Envelope bounds from Coulomb and oscillator tangents

(a) A particle in three dimensions has H = −∇² + V with V = ln(r² + 4)/2 − 1/√(r² + 16) (ħ²/2m = 1). E(n, ℓ) is the level with n radial nodes and angular momentum ℓ. Enclose E(0, 4), E(1, 0) and E(1, 2).
(b) As in (a), with V = ln(r² + 4) − 1/√(r² + 16).
(c) As in (a), with V = 4 ln(r² + 4) − 1/√(r² + 16).

Bounds are rounded outwards (lower ones down, upper ones up). Percentage gaps come from the rounded numbers as printed.

(a) Here V′ = r/(r² + 4) + r/(r² + 16)^(3/2), and
  (r²V′)′ = 48r²/(r² + 16)^(5/2) + r²(r² + 12)/(r² + 4)² ≥ 0
  (V′/r)′ = −3r/(r² + 16)^(5/2) − 2r/(r² + 4)² ≤ 0
So V is convex in −1/r and concave in r². It lies above each tangent A − Z/r, with levels A − Z²/(2n + 2ℓ + 2)², and below each tangent B + ω²r², with levels B + ω(4n + 2ℓ + 3).

E(0, 4). The best Coulomb contact solves r³V′ = 50, near r = 7.01. At r = 7, Z = r²V′ = 343/53 + 343√65/4225 and A = V + rV′ = 49/53 − 16√65/4225 + (1/2) ln 53, so E ≥ 49/53 − 16√65/4225 + (1/2) ln 53 − (343/530 + 343√65/42250)² > 2.371. For the oscillator r³V′ = 121/2 near 7.67. At r = 8, ω² = V′/(2r) = 1/136 + √5/3200 and B = V − rV′/2 = −8/17 − 7√5/100 + (1/2) ln 68, so E ≤ −8/17 − 7√5/100 + (1/2) ln 68 + 11√(1/136 + √5/3200) < 2.470.

E(1, 0). The best Coulomb contact solves r³V′ = 8, near r = 3.18. At r = 3, Z = r²V′ = 3726/1625 and A = V + rV′ = 917/1625 + (1/2) ln 13, so E ≥ 917/1625 + (1/2) ln 13 − (1863/3250)² > 1.518. For the oscillator r³V′ = 49/2 near 5.05. At r = 5, ω² = V′/(2r) = 1/58 + √41/3362 and B = V − rV′/2 = −25/58 − 107√41/3362 + (1/2) ln 29, so E ≤ −25/58 − 107√41/3362 + (1/2) ln 29 + 7√(1/58 + √41/3362) < 2.018.

E(1, 2). The best Coulomb contact solves r³V′ = 32, near r = 5.70. At r = 6, Z = r²V′ = 27/5 + 27√13/169 and A = V + rV′ = 9/10 − 2√13/169 + (1/2) ln 40, so E ≥ 9/10 − 2√13/169 + (1/2) ln 40 − (27/40 + 27√13/1352)² > 2.143. For the oscillator r³V′ = 121/2 near 7.67. At r = 8, ω² = V′/(2r) = 1/136 + √5/3200 and B = V − rV′/2 = −8/17 − 7√5/100 + (1/2) ln 68, so E ≤ −8/17 − 7√5/100 + (1/2) ln 68 + 11√(1/136 + √5/3200) < 2.470.

The bounds, and their gap as a share of the state's kinetic energy, are
level | lower | upper | numerical (uncertified) | kinetic energy (uncertified) | gap
E(0, 4) | 2.371 | 2.470 | 2.4173 | 0.506 | 20%
E(1, 0) | 1.518 | 2.018 | 1.8714 | 0.424 | 118%
E(1, 2) | 2.143 | 2.470 | 2.3264 | 0.485 | 67%

(b) Here V′ = 2r/(r² + 4) + r/(r² + 16)^(3/2), and
  (r²V′)′ = 48r²/(r² + 16)^(5/2) + 2r²(r² + 12)/(r² + 4)² ≥ 0
  (V′/r)′ = −3r/(r² + 16)^(5/2) − 4r/(r² + 4)² ≤ 0
So V is convex in −1/r and concave in r².

E(0, 4). The best Coulomb contact solves r³V′ = 50, near r = 5.21. At r = 5, Z = r²V′ = 250/29 + 125√41/1681 and A = V + rV′ = 50/29 − 16√41/1681 + ln 29, so E ≥ 50/29 − 16√41/1681 + ln 29 − (25/29 + 25√41/3362)² > 4.202. For the oscillator r³V′ = 121/2 near 5.68. At r = 6, ω² = V′/(2r) = 1/40 + √13/2704 and B = V − rV′/2 = −9/10 − 35√13/676 + ln 40, so E ≤ −9/10 − 35√13/676 + ln 40 + 11√(1/40 + √13/2704) < 4.388.

E(1, 0). The best Coulomb contact solves r³V′ = 8, near r = 2.50. At r = 5/2, Z = r²V′ = 125/41 + 125√89/7921 and A = V + rV′ = 50/41 − 128√89/7921 + ln(41/4), so E ≥ 50/41 − 128√89/7921 + ln(41/4) − (125/164 + 125√89/31684)² > 2.755. For the oscillator r³V′ = 49/2 near 3.84. At r = 4, ω² = V′/(2r) = 1/20 + √2/512 and B = V − rV′/2 = −4/5 − 5√2/32 + ln 20, so E ≤ −4/5 − 5√2/32 + ln 20 + 7√(1/20 + √2/512) < 3.583.

E(1, 2). The best Coulomb contact solves r³V′ = 32, near r = 4.29. At r = 4, Z = r²V′ = 32/5 + √2/4 and A = V + rV′ = 8/5 − √2/16 + ln 20, so E ≥ 8/5 − √2/16 + ln 20 − (4/5 + √2/32)² > 3.794. For the oscillator r³V′ = 121/2 near 5.68. At r = 6, ω² = V′/(2r) = 1/40 + √13/2704 and B = V − rV′/2 = −9/10 − 35√13/676 + ln 40, so E ≤ −9/10 − 35√13/676 + ln 40 + 11√(1/40 + √13/2704) < 4.388.

The bounds, and their gap as a share of the state's kinetic energy, are
level | lower | upper | numerical (uncertified) | kinetic energy (uncertified) | gap
E(0, 4) | 4.202 | 4.388 | 4.2986 | 0.917 | 20%
E(1, 0) | 2.755 | 3.583 | 3.3692 | 0.729 | 114%
E(1, 2) | 3.794 | 4.388 | 4.1548 | 0.869 | 68%

(c) Here V′ = 8r/(r² + 4) + r/(r² + 16)^(3/2), and
  (r²V′)′ = 48r²/(r² + 16)^(5/2) + 8r²(r² + 12)/(r² + 4)² ≥ 0
  (V′/r)′ = −3r/(r² + 16)^(5/2) − 16r/(r² + 4)² ≤ 0
So V is convex in −1/r and concave in r².

E(0, 4). The best Coulomb contact solves r³V′ = 50, near r = 2.99. At r = 3, Z = r²V′ = 27351/1625 and A = V + rV′ = 8792/1625 + 4 ln 13, so E ≥ 8792/1625 + 4 ln 13 − (27351/16250)² > 12.83. For the oscillator r³V′ = 121/2 near 3.22. At r = 10/3, ω² = V′/(2r) = 9/34 + 27√61/59536 and B = V − rV′/2 = −50/17 − 441√61/14884 + 4 ln(136/9), so E ≤ −50/17 − 441√61/14884 + 4 ln(136/9) + 11√(9/34 + 27√61/59536) < 13.39.

E(1, 0). The best Coulomb contact solves r³V′ = 8, near r = 1.60. At r = 3/2, Z = r²V′ = 108/25 + 27√73/5329 and A = V + rV′ = 72/25 − 128√73/5329 + 4 ln(25/4), so E ≥ 72/25 − 128√73/5329 + 4 ln(25/4) − (27/25 + 27√73/21316)² > 8.81. For the oscillator r³V′ = 49/2 near 2.30. At r = 5/2, ω² = V′/(2r) = 16/41 + 4√89/7921 and B = V − rV′/2 = −100/41 − 203√89/7921 + 4 ln(41/4), so E ≤ −100/41 − 203√89/7921 + 4 ln(41/4) + 7√(16/41 + 4√89/7921) < 11.03.

E(1, 2). The best Coulomb contact solves r³V′ = 32, near r = 2.53. At r = 5/2, Z = r²V′ = 500/41 + 125√89/7921 and A = V + rV′ = 200/41 − 128√89/7921 + 4 ln(41/4), so E ≥ 200/41 − 128√89/7921 + 4 ln(41/4) − (125/82 + 125√89/63368)² > 11.65. For the oscillator r³V′ = 121/2 near 3.22. At r = 3, ω² = V′/(2r) = 1013/3250 and B = V − rV′/2 = 4 ln 13 − 9767/3250, so E ≤ 4 ln 13 − 9767/3250 + 11√(1013/3250) < 13.40.

The bounds, and their gap as a share of the state's kinetic energy, are
level | lower | upper | numerical (uncertified) | kinetic energy (uncertified) | gap
E(0, 4) | 12.83 | 13.39 | 13.179 | 2.83 | 20%
E(1, 0) | 8.81 | 11.03 | 10.634 | 2.05 | 108%
E(1, 2) | 11.65 | 13.40 | 12.872 | 2.66 | 66%